Temple and Lehmann bounds for the exponential well in the d wave

In the continuum in three dimensions, H = −∇² + V(r) (ħ = 1, mass ½), with V(r) = −60e^(−r). Bound the lowest level E with ℓ = 2, using N-term polynomials in r times r³ e^(−3r) or in r² times r³ e^(−1.5r²) as reduced radial functions. Errors are relative to the binding energy.

Bounds are rounded outwards (lower ones down, upper ones up), and Temple's parameter ρ is rounded down. Errors and the gap come from the printed numbers.

Temple's bound, E ≥ ⟨H⟩ − σ²/(ρ − ⟨H⟩) with σ² = ⟨H²⟩ − ⟨H⟩², follows from (H − E)(H − ρ) ≥ 0. It needs a ρ above ⟨H⟩ and no higher than the rest of this sector's spectrum. Interval arithmetic shows V + 6/r² ≥ −1.706 + 2.42713296/sinh²(0.76r) − 31.14396096 sech²(0.76r). That Pöschl–Teller potential, a constant plus α²s(s − 1)/sinh²(αr) − α²b(b + 1) sech²(αr) with α = 0.76, s = 2.61 and b = 6.86, adds −α²(b − s − 2n)² to that constant for n nodes. It therefore has its second level at −1.706 − (0.76·2.25)² ≈ −4.630, so take ρ = −4.7. For reference, node counting gives −11.7409503 < E < −11.7409502. The tables give the N-term Ritz upper bound, that state's variance and Temple bound, and Lehmann's lower bound. Brackets give errors from the middle of the node count's interval.

For u = r³ e^(−3r), Hu/u = 18/r − 9 − 60e^(−r). ⟨1/r⟩ = 1 and ⟨e^(−r)⟩ = 279936/823543 ≈ 0.339917, so ⟨H⟩ ≈ −11.3950. The square is 324/r² − 324/r + 81 − 2160e^(−r)/r + 1080e^(−r) + 3600e^(−2r), so ⟨H²⟩ ≈ 388.800 − 324.000 + 81.000 − 856.590 + 367.110 + 480.542 ≈ 136.862 and σ² ≈ 7.016. Temple subtracts 7.016/6.695 ≈ 1.048.
With u normalized and ru added, the matrices of 1, H and H² are S ≈ [[1, 1.16667], [1.16667, 1.55556]], H ≈ [[−11.395, −12.895], [−12.895, −15.3086]] and G ≈ [[136.862, 146.659], [146.659, 167.009]]. From the unrounded entries, Ritz's equation is λ² + 15.1498λ + 41.9665 ≈ 0. Lehmann's bound, the best Temple bound in the span, is the root below ρ of det(G − ρH − λ(H − ρS)), here λ² − 19.4695λ − 369.691 ≈ 0.
N | Ritz | its σ² | its Temple bound | Lehmann
1 | −11.395 (2.9%) | 7.02 | −12.45 (6.0%) | −12.45 (6.0%)
2 | −11.50 (2.1%) | 10.3 | −13.1 (12%) | −11.817 (0.65%)
3 | −11.646 (0.81%) | 3.13 | −12.10 (3.1%) | −11.785 (0.38%)
4 | −11.7310 (0.085%) | 0.225 | −11.764 (0.20%) | −11.756 (0.13%)
6 | −11.7395 (0.012%) | 0.165 | −11.763 (0.19%) | −11.7490 (0.069%)
8 | −11.740862 (0.00075%) | 0.00552 | −11.74165 (0.0060%) | −11.74121 (0.0022%)
At N = 8 (80 ms), the Ritz state's innermost 1% of probability carries 53% of σ², and its outermost 1% carries 15%. The node count's ρ = −4.42 would take Lehmann's bound to −11.74113 (0.0015%).

For u = r³ e^(−1.5r²), Hu/u = 21 − 9r² − 60e^(−r). ⟨r²⟩ = 7/6 ≈ 1.16667 and ⟨e^(−r)⟩ ≈ 0.366645, so ⟨H⟩ ≈ −11.4987. The square is 441 − 378r² + 81r⁴ − 2520e^(−r) + 1080r²e^(−r) + 3600e^(−2r), so ⟨H²⟩ ≈ 441.000 − 441.000 + 141.750 − 923.945 + 398.256 + 520.940 ≈ 137.001 and σ² ≈ 4.781. Temple subtracts 4.781/6.799 ≈ 0.7032.
Adding r²u gives S ≈ [[1, 1.16667], [1.16667, 1.75]], H ≈ [[−11.4987, −13.3753], [−13.3753, −16.5412]] and G ≈ [[137.001, 159.933], [159.933, 194.802]]. From the unrounded entries, Ritz's equation is λ² + 14.0266λ + 29.0636 ≈ 0. Lehmann's is λ² + 8.07826λ − 50.2121 ≈ 0.
N | Ritz | its σ² | its Temple bound | Lehmann
1 | −11.498 (2.1%) | 4.78 | −12.21 (4.0%) | −12.21 (4.0%)
2 | −11.499 (2.1%) | 4.76 | −12.20 (3.9%) | −12.20 (3.9%)
3 | −11.717 (0.20%) | 0.969 | −11.86 (1.0%) | −11.838 (0.83%)
4 | −11.7204 (0.18%) | 0.834 | −11.840 (0.84%) | −11.824 (0.71%)
6 | −11.7380 (0.025%) | 0.195 | −11.766 (0.21%) | −11.763 (0.19%)
8 | −11.74031 (0.0055%) | 0.0602 | −11.7489 (0.068%) | −11.7482 (0.062%)
At N = 8 (1.4 s), the Ritz state's innermost 1% of probability carries 49% of σ², and its outermost 1% carries 8%.

With ρ = −4.7, the tables give at best −11.74121 ≤ E ≤ −11.740862, a gap of 0.0030%.